A spin-5 Bose gas with collision energies 6, 2, 0, 4, 5, 5: bounds for all particle numbers

N bosons of spin f = 5 share one spatial mode, so each has 11 states. With n_F the number of pairs of total spin F = 0, 2, 4, 6, 8, 10,
H = 6 n₀ + 2 n₂ + 4 n₆ + 5 n₈ + 5 n₁₀.
Bound the ground-state energy E_N for every N, and the energy per pair e = lim 2E_N/N².

Bounds are rounded outwards (lower ones down, upper ones up), and the certificate's constant down. Gaps and percentages come from the printed numbers.

The energy per pair is linear in the fractions x_F of pairs with each F, and any condensate bounds it from above. In one Zeeman state the x_F are squared Clebsch–Gordan coefficients, and the energies are about 5 for |5⟩, 5 for |4⟩, 4.671 for |3⟩, 3.597 for |2⟩, 3.626 for |1⟩ and 3.969 for |0⟩. The lowest has x = (0, 0, 35/143, 168/935, 252/1235, 120/323). Among all superpositions of two Zeeman states, the following have the two lowest interior minima. The state √p |5⟩ + √(1 − p) |−4⟩ has 5 p² + 5 (1 − p)² + (6661/2431) p(1 − p), which is 30971/9724 ≤ 3.186 at p = 1/2. The state √p |5⟩ + √(1 − p) |−3⟩ has 5 p² + (397/85) (1 − p)² + (710/187) p(1 − p), which is at most 3.363 at p = 0.472. A search over all 11 amplitudes finds nothing below the best of these, so e ≤ 3.186, with x ≈ (0, 0.157, 0.252, 0.084, 0.125, 0.382).

For k = 1, …, 10, the rank-k multipole's square, N + 2 Σ R_k(F) n_F with the 6j symbol R_k(F) = 11{5 5 F; 5 5 k}, isn't negative. So G_k = Σ R_k(F) x_F ≥ −1/(N − 1), which tends to 0. Minimizing over the x_F under such conditions bounds e from below. Start from e ≥ 0 at x₄ = 1, and each time impose the violated one that gains most. Bounds come from the unrounded minima.
1. G₁ = (−30 x₀ − 27 x₂ − 20 x₄ − 9 x₆ + 6 x₈ + 25 x₁₀)/30 is −2/3 there. Imposing G₁ ≥ 0 gives e ≥ 2.222, at x₄ = 5/9 and x₁₀ = 4/9. In its place, G₄ (which was −0.46) would give 1.496 and G₇ (which was −0.41) would give 0.893.
2. G₄ = (234 x₀ + 36 x₂ − 107 x₄ + 36 x₆ + 36 x₈ + 36 x₁₀)/234 is −0.186 there. Imposing G₄ ≥ 0 gives e ≥ 2.952, at x₂ ≈ 0.263, x₄ ≈ 0.252 and x₁₀ ≈ 0.485. In its place, G₇ (which was −0.23) would give 2.861.
3. G₈ = (41990 x₀ − 18734 x₂ + 6460 x₄ + 14611 x₆ + 2001 x₈ + 25 x₁₀)/41990 is −0.0783 there. Imposing G₈ ≥ 0 gives e ≥ 2.982, at x₀ ≈ 0.035, x₂ ≈ 0.183, x₄ ≈ 0.301 and x₁₀ ≈ 0.481. In its place, G₆ (which was −0.053) would give 2.974.
4. G₇ = (−6630 x₀ + 3366 x₂ − 2720 x₄ + 2439 x₆ + 1089 x₈ + 25 x₁₀)/6630 is −0.064 there. Imposing G₇ ≥ 0 gives e ≥ 3.038, at x₀ ≈ 0.013, x₂ ≈ 0.183, x₄ ≈ 0.269, x₆ ≈ 0.078 and x₁₀ ≈ 0.457.
5. G₆ = (13260 x₀ − 5066 x₂ + 2040 x₄ − 1271 x₆ + 4614 x₈ + 225 x₁₀)/13260 is −0.015 there. Imposing G₆ ≥ 0 gives e ≥ 3.068, at x₀ ≈ 0.012, x₂ ≈ 0.177, x₄ ≈ 0.269, x₆ ≈ 0.067, x₈ ≈ 0.038 and x₁₀ ≈ 0.437.
All 10 now hold. As Σ x_F = 1,
6 x₀ + 2 x₂ + 4 x₆ + 5 x₈ + 5 x₁₀ ≥ 3.0682 + 1.605 G₁ + 3.586 G₄ + 0.9378 G₈ + 1.97 G₇ + 1.983 G₆,
so for every N, 3.0682 N(N − 1) − 10.0818 N ≤ 2E_N ≤ (30971/9724) N(N − 1). This certificate is rounded.

Unrounded, the best condensate has, for k ≤ 8, G₁ ≈ 0.0083, G₂ ≈ 0.28, G₃ ≈ 0.12, G₄ = 0, G₅ ≈ 0.13, G₆ ≈ 0.021, G₇ ≈ 0.030, G₈ ≈ 0.0040. With its energy rounded up to 3.186, the excess of 0.1178 over 3.0682 comes from the certificate's terms (multiplier times value in the unrounded state), led by 1.97·0.0296 for G₇ (50%), 1.983·0.0205 for G₆ (35%), 1.605·0.00833 for G₁ (11%) and 0.9378·0.00402 for G₈ (3%). The other 1% is rounding.

Any q of the bosons have at least the q-particle ground energy, so that energy per pair also bounds e. It can be taken for the plain H, or after subtracting the best multiples of the G_k.
q | levels | e ≥, plain | e ≥, with G_k | gap | time
2 | 6 | 0.000 | 3.068 | 16% | 1 ms
3 | 18 | 1.809 | 3.068 | 16% | 0.1 s
4 | 55 | 2.033 | 3.068 | 16% | 0.2 s
6 | 338 | 2.535 | 3.068 | 16% | 0.4 s
Gaps are shares of 43/11 − 3.186, the gain over the mean pair energy. So 3.068 ≤ e ≤ 3.186. With the energy capped at that upper bound, the linear program proves that the optimal condensate has x₀ ≤ 0.030 and a spin per boson, √(30 G₁), of at most 1.48.

At finite N, the bounds on E_N are:
N | ≥ (same certificate) | ≥ (linear program at this N) | ≤ (diagonalization) | ≤ (condensate)
5 | 5.4 | 15.3 | 24.2 | 31.9
6 | 15.7 | 27.2 | 38.1 | 47.8
8 | 45.5 | 60.0 | 76.8 | 89.2
9 | 65.0 | 80.8 | 101.6 | 114.7
12 | 142.0 | 160.8 | 192.4 | 210.3